A lower bound from overlapping impurity models for a C₁₂H₁₂ cation with one pentagon in the Hubbard model

The neutral parent is C₁₂H₁₂, with the SMILES C=CC=C(C=C)C=C1C=CC=C1. Its 12 carbons, numbered in that order, have one π orbital each, and the 12 bonds are 1–2–3–4–5–6, 7–8–9–10–11–12, 4–7 and 8–12. The Hamiltonian is H = −t Σ hᵢⱼ + U Σ nᵢ↑nᵢ↓, where hᵢⱼ = Σσ (c†ᵢσ cⱼσ + h.c.) hops along a bond. Here t = 1 and U = 4, so energies are in units of t.

We bound E₀, the lowest energy of this finite lattice model with 11 π electrons, by writing H as small impurity models plus free electrons.

Bounds are rounded outwards (lower ones down, upper ones up). Gaps and their percentages come from the printed numbers.

The Hückel levels are −2.219, −1.893, −1.301, −1, −0.618, −0.494, 0.118, 0.676, 1.271, 1.618, 1.714 and 2.128, so 11 free electrons leave an open shell, with one in the orbital at −0.494. The best determinant found gives −6.302 and a Lanczos vector of spin 1/2 over 731,808 determinants gives E₀ ≤ −7.844. The difference, 1.542, serves as the correlation energy.

Let P be the spin-summed density matrix of free electrons at a temperature τ. For τ = 1, the best of seven tried for single atoms, the chemical potential is −0.25 and the occupations, each rounded from its full value, are 1.75, 1.68, 1.48, 1.36, 1.18, 1.12, 0.82, 0.57, 0.36, 0.27, 0.25 and 0.17. In P, atom i is tied to just one other orbital, its bath fᵢ ∝ Σ Pᵢⱼcⱼ over j ≠ i. Since 4n↑n↓ = 2(n − 1)² + 2(n − 1), we take from H, for each atom, the two-orbital piece 2(nᵢ − 1)² − vΣσ(c†ᵢσfᵢσ + h.c.) + a(nᵢ − 1) + b(Σσ f†ᵢσfᵢσ − 1), with fᵢ normalized. What remains has no interaction, and the lowest energies of all the parts add up to a lower bound, although the fᵢ overlap. A piece's lowest energy is taken over all electron numbers. Below, fᵢ is row i of 100P, rounded and without its smallest entries, for the first of the equivalent atoms; v, a and b are tuned; and the slack is the piece's mean in the symmetry-averaged trial state less its bound.

atoms | fᵢ ∝ | v | a | b | energy ≥ | slack
1 | 43c₂ − 3c₄ + 2c₃ | 0.4 | 0.97 | 0.2 | −0.3187 | 0.093
2 | 43c₁ + 40c₃ + 2c₄ − 2c₅ − 2c₇ | 0.7 | 0.77 | 0.22 | −0.7442 | 0.122
3 | 40c₂ + 38c₄ − 3c₆ + 2c₁ + 2c₅ + 2c₇ − 2c₈ | 0.55 | 0.94 | 0.3 | −0.5146 | 0.169
4 | 38c₃ + 38c₅ + 38c₇ − 3c₁ + 2c₂ + 2c₆ − 2c₉ − 2c₁₂ | 0.67 | 0.91 | 0.35 | −0.6961 | 0.171
5 | 43c₆ + 38c₄ − 2c₂ + 2c₃ + 2c₇ − 2c₈ | 0.65 | 0.76 | 0.19 | −0.6647 | 0.129
6 | 43c₅ − 3c₃ − 3c₇ + 2c₄ | 0.42 | 0.95 | 0.21 | −0.3372 | 0.063
7 | 38c₄ + 38c₈ − 3c₆ − 3c₁₀ − 3c₁₁ − 2c₂ + 2c₃ + 2c₅ + 2c₉ + 2c₁₂ | 0.61 | 0.86 | 0.12 | −0.6180 | 0.167
8 | 38c₇ + 38c₉ + 38c₁₂ − 2c₃ − 2c₅ | 0.74 | 0.88 | 0.48 | −0.7990 | 0.167
9, 12 | 40c₁₀ + 38c₈ − 2c₄ + 2c₇ | 0.55 | 0.85 | 0.32 | −0.5056 | 0.179
10, 11 | 40c₉ + 40c₁₁ − 3c₇ | 0.59 | 0.84 | 0.37 | −0.5711 | 0.157

The 12 pieces add up to at least −6.8459. H's one-body matrix less theirs has eigenvalues e = −1.992, −1.662, −1.213, −1.097, −1.035, −1.032, −1.029, −1.026, −1.025 (twice), −0.960 and −0.773, and the remainder is Σ e(n − 1) over those orbitals, plus (U/2)(11 − 12) = −2. With 11 electrons Σ e(n − 1) is at least −1.161, so E₀ ≥ −2 − 1.161 − 6.8459 = −10.0069. The 12 pieces' slacks add up to 1.753, which is 81% of the 2.1629 between this and the upper bound.

With P unrounded, τ sets how far the baths reach. A piece can also be a bond with its baths (orthogonalized to it and each other), any one-body terms and tuned shares of U. Each bound is found and verified in about 0.6 s for atoms and 2.9 s for bonds, and gaps are shares of the correlation energy.

τ | neighbours' share of Σ Pᵢⱼ², i ≠ j | E₀ ≥ from 12 atoms | gap | E₀ ≥ from 12 bonds | gap
0.1 | 88% | −10.671 | 183% | −9.239 | 90%
0.2 | 90% | −10.501 | 172% | −9.183 | 87%
0.3 | 93% | −10.273 | 158% | −9.106 | 82%
0.5 | 97% | −10.020 | 141% | −8.952 | 72%
0.7 | 99% | −9.942 | 136% | −8.852 | 65%
1 | 99% | −9.934 | 136% | −8.806 | 62%
2 | 99.9% | −10.038 | 142% | −8.890 | 68%

At τ = 1, the 14 connected triples with their baths (up to six orbitals, 57 s) give E₀ ≥ −8.352, a gap of 33%. Without baths, the bounds and gaps are −14.517 (433%) for atoms, −11.957 (267%) for bonds, −9.743 (123%) for triples and −8.954 (72%) for connected sets of four. At best, −8.352 ≤ E₀ ≤ −7.844. At other U, the best of those temperatures give:

U | best determinant | E₀ ≤ | τ | E₀ ≥ from atoms | gap | τ | E₀ ≥ from bonds | gap
0.5 | −13.284 | −13.334 | 0.1 | −13.596 | 524% | 0.1 | −13.421 | 174%
1 | −12.020 | −12.224 | 0.2 | −12.784 | 275% | 0.2 | −12.442 | 107%
2 | −9.576 | −10.356 | 0.3 | −11.569 | 156% | 0.5 | −10.907 | 71%
8 | −3.924 | −5.460 | 2 | −8.355 | 188% | 2 | −6.821 | 89%